Ground-state bootstrap of three planar rotors with antiferromagnetic coupling

The angles φⱼ have period 2π, and nⱼ = −i ∂/∂φⱼ has no cut-off. H = 0.5n₁² + n₂² + n₃² + V, with
  V = −2 cos 2φ₁ + 4 cos(φ₁ − φ₃) − 4 cos 2φ₂ + 4 cos(φ₂ − φ₃).
Bound the ground energy E₀ on both sides.

Bounds are rounded outwards (lower ones down, upper ones up). Gaps and growth factors come from the printed numbers.

The ground state is invariant under (φ₁, φ₂, φ₃) → (−φ₁, −φ₂, −φ₃) and (φ₁, φ₂, φ₃) → (φ₁ + π, φ₂ + π, φ₃ + π). For an angle θ, write i[H, θ] = 2κm with [θ, m] = i, and V′ = i[m, V]. The stationarity of m sin tθ is the recursion 2κt⟨m cos tθ m⟩ = ⟨V′ sin tθ⟩ − ½κt³⟨cos tθ⟩. For instance, at t = 1:
  θ = 2φ₁: κ = 2, m = 0.5n₁, V′ = 2 sin 2φ₁ − 2 sin(φ₁ − φ₃)
    ⟨m cos θ m⟩ = 0.25 − 0.25⟨cos 2φ₁⟩ − 0.25⟨cos(φ₁ + φ₃)⟩ − 0.25⟨cos 4φ₁⟩ + 0.25⟨cos(3φ₁ − φ₃)⟩
  θ = φ₁ − φ₃: κ = 1.5, m = (n₁ − 2n₃)/3, V′ = (4 sin 2φ₁ − 12 sin(φ₁ − φ₃) − 8 sin(φ₂ − φ₃))/3
    ⟨m cos θ m⟩ = (−24 + 8⟨cos(φ₁ + φ₃)⟩ − 9⟨cos(φ₁ − φ₃)⟩ − 16⟨cos(φ₁ − φ₂)⟩ − 8⟨cos(3φ₁ − φ₃)⟩ + 24⟨cos(2φ₁ − 2φ₃)⟩ + 16⟨cos(φ₁ + φ₂ − 2φ₃)⟩)/36
  θ = 2φ₂: κ = 4, m = 0.5n₂, V′ = 4 sin 2φ₂ − 2 sin(φ₂ − φ₃)
    ⟨m cos θ m⟩ = 0.25 − 0.25⟨cos 2φ₂⟩ − 0.125⟨cos(φ₂ + φ₃)⟩ − 0.25⟨cos 4φ₂⟩ + 0.125⟨cos(3φ₂ − φ₃)⟩

For a real periodic F, H is the local energy ε = (H exp F)/exp F plus a positive form in the operators ∂ⱼ − ∂ⱼF. Take
  F = 0.4 cos 2φ₁ − 0.9 cos(φ₁ − φ₃) + 0.6 cos 2φ₂ − 0.4 cos(φ₂ − φ₃)
  ∂₁F = −0.8 sin 2φ₁ + 0.9 sin(φ₁ − φ₃)
  ∂₂F = −1.2 sin 2φ₂ + 0.4 sin(φ₂ − φ₃)
  ∂₃F = −0.9 sin(φ₁ − φ₃) − 0.4 sin(φ₂ − φ₃)
  ε = −1.6475 − 1.2 cos 2φ₁ + 0.36 cos(φ₁ + φ₃) + 2.65 cos(φ₁ − φ₃) − 0.36 cos(φ₁ − φ₂) − 1.6 cos 2φ₂ + 0.48 cos(φ₂ + φ₃) + 3.2 cos(φ₂ − φ₃) + 0.16 cos 4φ₁ − 0.36 cos(3φ₁ − φ₃) + 0.6075 cos(2φ₁ − 2φ₃) + 0.36 cos(φ₁ + φ₂ − 2φ₃) + 0.72 cos 4φ₂ − 0.48 cos(3φ₂ − φ₃) + 0.16 cos(2φ₂ − 2φ₃)
A sum of squares proves ε ≥ −9.2, so E₀ ≥ −9.2. With more harmonics,
  F = 0.46 cos 2φ₁ − 1.24 cos(φ₁ − φ₃) + 0.74 cos 2φ₂ − 0.47 cos(φ₂ − φ₃) − 0.09 cos(2φ₁ − 2φ₃) − 0.05 cos 4φ₂
  ε = −2.7252 − 1.08 cos 2φ₁ + 0.5704 cos(φ₁ + φ₃) + 1.8052 cos(φ₁ − φ₃) − 0.5828 cos(φ₁ − φ₂) − 0.744 cos 2φ₂ + 0.6956 cos(φ₂ + φ₃) + 3.06 cos(φ₂ − φ₃) + 0.0828 cos 2φ₃ + 0.2116 cos 4φ₁ − 0.5704 cos(3φ₁ − φ₃) + 0.6132 cos(2φ₁ − 2φ₃) − 0.0846 cos(2φ₁ − φ₂ − φ₃) + 0.5828 cos(φ₁ + φ₂ − 2φ₃) + 0.2952 cos 4φ₂ − 0.094 cos(3φ₂ + φ₃) − 0.6956 cos(3φ₂ − φ₃) + 0.2209 cos(2φ₂ − 2φ₃) − 0.0828 cos(4φ₁ − 2φ₃) + 0.3348 cos(3φ₁ − 3φ₃) + 0.0846 cos(2φ₁ + φ₂ − 3φ₃) − 0.296 cos 6φ₂ + 0.094 cos(5φ₂ − φ₃) + 0.0243 cos(4φ₁ − 4φ₃) + 0.02 cos 8φ₂
Now ε ≥ −8.8, so E₀ ≥ −8.8.

At level L, an operator O combines products of up to L of V's exponentials, and of up to L − 1 with one nⱼ. Every state has ⟨O†O⟩ ≥ 0, and the ground state is stationary and has ⟨O†[H, O]⟩ ≥ 0 too. The least and greatest ⟨H⟩ that they allow bound E₀, by exactly checked semidefinite duals. The gap is from the lower bound to the best trial energy, relative to the zero-point energy, E₀ − min V ≈ 6.26.

L | operators | lower, from ⟨O†O⟩ alone | lower | upper | gap | seconds
1 | 12 | −8.50 | −8.33 | none | 0.095 | 0.06
2 | 68 | −7.761 | −7.749 | −2.02 | 0.0022 | 9

Trial states give E₀ ≤ −7.58 (a product state) and E₀ ≤ −7.735 (all |nⱼ| ≤ 9). With constraints left out at level 2:

restriction | lower | distance from the best trial energy grows by
only multiples of one term's angle | −7.777 | ×3.0
no new operator uses 2φ₂ | −7.807 | ×5.1
no new operator uses φ₂ − φ₃ | −7.799 | ×4.6

The constraints bound other means too. The last two columns are uncertified.

mean of | certified at level 2, with ⟨H⟩ ≤ the trial energy | an optimum of ⟨O†O⟩ ≥ 0 at level 1 | product state
cos(φ₁ − φ₃) | [−0.8256, −0.8190] | −0.82 | −0.80
cos(φ₂ − φ₃) | [−0.8103, −0.8028] | −0.81 | −0.79
cos 2φ₁ | [0.681, 0.697] | 0.71 | 0.72
cos 2φ₂ | [0.666, 0.678] | 0.69 | 0.69

Second-order perturbation theory gives −12.33, which is provably too low. The harmonic approximation min V + ½Σω, with min V ≈ −14 and ω ≈ 2.70, 4.27, 6.52, gives −7.255, which is provably too high.